The electron repulsion of triplet tetramethyleneethane from energy bounds alone

Tetramethyleneethane, C₆H₈, is the planar all-trans zigzag CH₂–C(CH₂)–C(CH₂)–CH₂, numbered 1 to 4 in that order, with C5 on C2 and C6 on C3. Its chain bonds lie in the yz plane at ±30° to +y, with the even atoms towards +z, and all its angles are 120°. Its bonds, and their symmetric copies, are C1–C2 = 1.40, C2–C3 = 1.53, C2–C5 = 1.40 and C–H = 1.09 Å. Ĥ is the Coulomb Hamiltonian of 6 π electrons (38 more are frozen) in 6 orbitals: π₁² π₂² π₃¹ π₄¹ of Hartree–Fock (ROHF) in cc-pVDZ, and the 2 virtual π combinations closest to the STO-3G space. Its rounded integrals define a finite-basis problem, not the continuum one. Energies are in mEh, with totals counted from E(ROHF) = −231.740 Eh. The spin-averaged Fock levels are π₁ −466 (30% each on C2 and C3), π₂ −359 (19% each on C2 and C3), π₃ −117, π₄ −91, π₅ 266 (20% each on C2 and C3) and π₆ 419 (31% each on C2 and C3). Percentages are uncertified weights of orbitals on atoms and, below, of vectors in excitations i → a of the ROHF determinant (only the largest are listed).

ψ is the lowest of 99 ³Bu states (in C₂h), and A is the electron repulsion, Σ1/r_ij over pairs of the 6 active electrons (in Eh). Operators are projected on these states. Enclose ⟨A⟩ in ψ from the concavity of the lowest energy of Ĥ + λA, using a sharp floor under the second level and these trial states, found anew at each λ in fixed orbitals: Ritz vectors in the Hartree–Fock determinant's Krylov spaces. Bounds are rounded outwards. Widths are taken from the printed bounds; other table entries, intermediate steps and diagnostics use unrounded values.

As exceptions, the worked example's bounds on ⟨A⟩, its δ, each λ* and ratios quoted in the text come from the printed numbers. The Ritz bound U is rounded up, and Temple's L down.

The ROHF value is 3.65. A's spectrum lies between A₋ = 3.29 and A₊ = 4.8. With ψ as a trial state, the lowest ³Bu level of Ĥ + λ(A − 3.65) obeys E₀(λ) ≤ E₀(0) + λ(⟨A⟩ − 3.65). So ⟨A⟩ is enclosed by a Ritz bound U ≥ E₀(0) and Temple's L = E − σ²/(β − E) ≤ E₀(±λ), where E and σ are a trial state's mean energy and spread. β is the second level (at λ = 0, 55% π₂ → π₃) rounded down, and is proved by an untimed Cholesky factorization after lifting the lowest state. λ is in mEh per Eh.

Krylov 6 (6 functions) has U = −74.541. At λ = 20, L = −77.0963 − 4.0017²/(41 + 77.0963) ≈ −77.232, so ⟨A⟩ ≥ 3.65 + (−77.232 + 74.541)/20 ≈ 3.515. At λ = −20, L = −72.1002 − 3.7998²/(48 + 72.1002) ≈ −72.221, so ⟨A⟩ ≤ 3.65 + (−74.541 + 72.221)/20 ≈ 3.534.
λ | E | σ | β | L | ⟨A⟩
−100 | −63.545 | 3.41 | 60 | −63.639 | ≤ 3.541
−50 | −68.658 | 3.65 | 52 | −68.769 | ≤ 3.535
−20 | −72.100 | 3.80 | 48 | −72.221 | ≤ 3.534
−10 | −73.307 | 3.85 | 46 | −73.432 | ≤ 3.540
−5 | −73.921 | 3.88 | 45 | −74.048 | ≤ 3.552
0 | −74.542 | 3.90 | 44 | −74.671 | –
5 | −75.170 | 3.93 | 43 | −75.301 | ≥ 3.498
10 | −75.805 | 3.95 | 42 | −75.938 | ≥ 3.510
20 | −77.096 | 4.00 | 41 | −77.232 | ≥ 3.515
50 | −81.130 | 4.15 | 35 | −81.279 | ≥ 3.515
100 | −88.359 | 4.40 | 26 | −88.528 | ≥ 3.510

Summed over excited states, the uncertified curvature −E₀″(0) is χ = 2×0.0772²/509 (27% π₂ π₄ → π₃ π₅) + 2×0.131²/543 (22% π₁ → π₅) + 2×0.174²/572 (43% π₂ → π₆) + 2×0.103²/582 (28% π₂ π₃ → π₄ π₅) + … ≈ 0.000281. If the uncertainty δ = U − L(0) = 0.130 and χ stayed constant, ±λ would give a width of 2δ/λ + χλ, which is least, 0.017, at λ* = √(0.260/0.000281) ≈ 30. Of the actual 0.019, rounding aside, about 56% comes from the errors of L, 31% from curvature and the rest from the error of U.

For each trial space, trying round λ in a range set by λ*, the excitation gap and A's spread, and with the width in units of 0.129, the distance from ROHF's 3.654 to the uncertified true 3.525:
trial | dimension | ms each | δ | λ* | best λ tried | lower | upper | width
ROHF | 1 | <0.1 | 980 | 2600 | 100, −500 | A₋ | 5 | 13
Krylov 2 | 2 | <0.1 | 81 | 760 | 200, −500 | A₋ | 3.72 | 3.3
Krylov 4 | 4 | 0.1 | 1.1 | 88 | ±100 | 3.498 | 3.550 | 0.40
Krylov 6 | 6 | 0.2 | 0.13 | 30 | ±20 | 3.515 | 3.534 | 0.15
Krylov 8 | 8 | 0.2 | 0.0045 | 5.7 | ±5 | 3.5233 | 3.5266 | 0.026

From Krylov 6 to Krylov 8, δ shrinks 29-fold and the width 5.8-fold. The ROHF value, 3.65406, is first excluded by Krylov 4, and Krylov 8 proves that correlation in this space lowers ⟨A⟩ by 0.1274 to 0.1308 Eh.

Varying C2–C5, with new orbitals but λ kept near its best value above, Krylov 8 gives:
C2–C5 | ROHF value | β − U | δ | λ | lower | upper
1.20 Å | 3.77 | 181 | 0.028 | ±20 | 3.6930 | 3.7012
1.40 Å | 3.65 | 119 | 0.0045 | ±5 | 3.5233 | 3.5266
1.70 Å | 3.41 | 135 | 0.043 | ±20 | 3.3062 | 3.3154

So ⟨A⟩ falls at each step from 1.20 Å to 1.70 Å.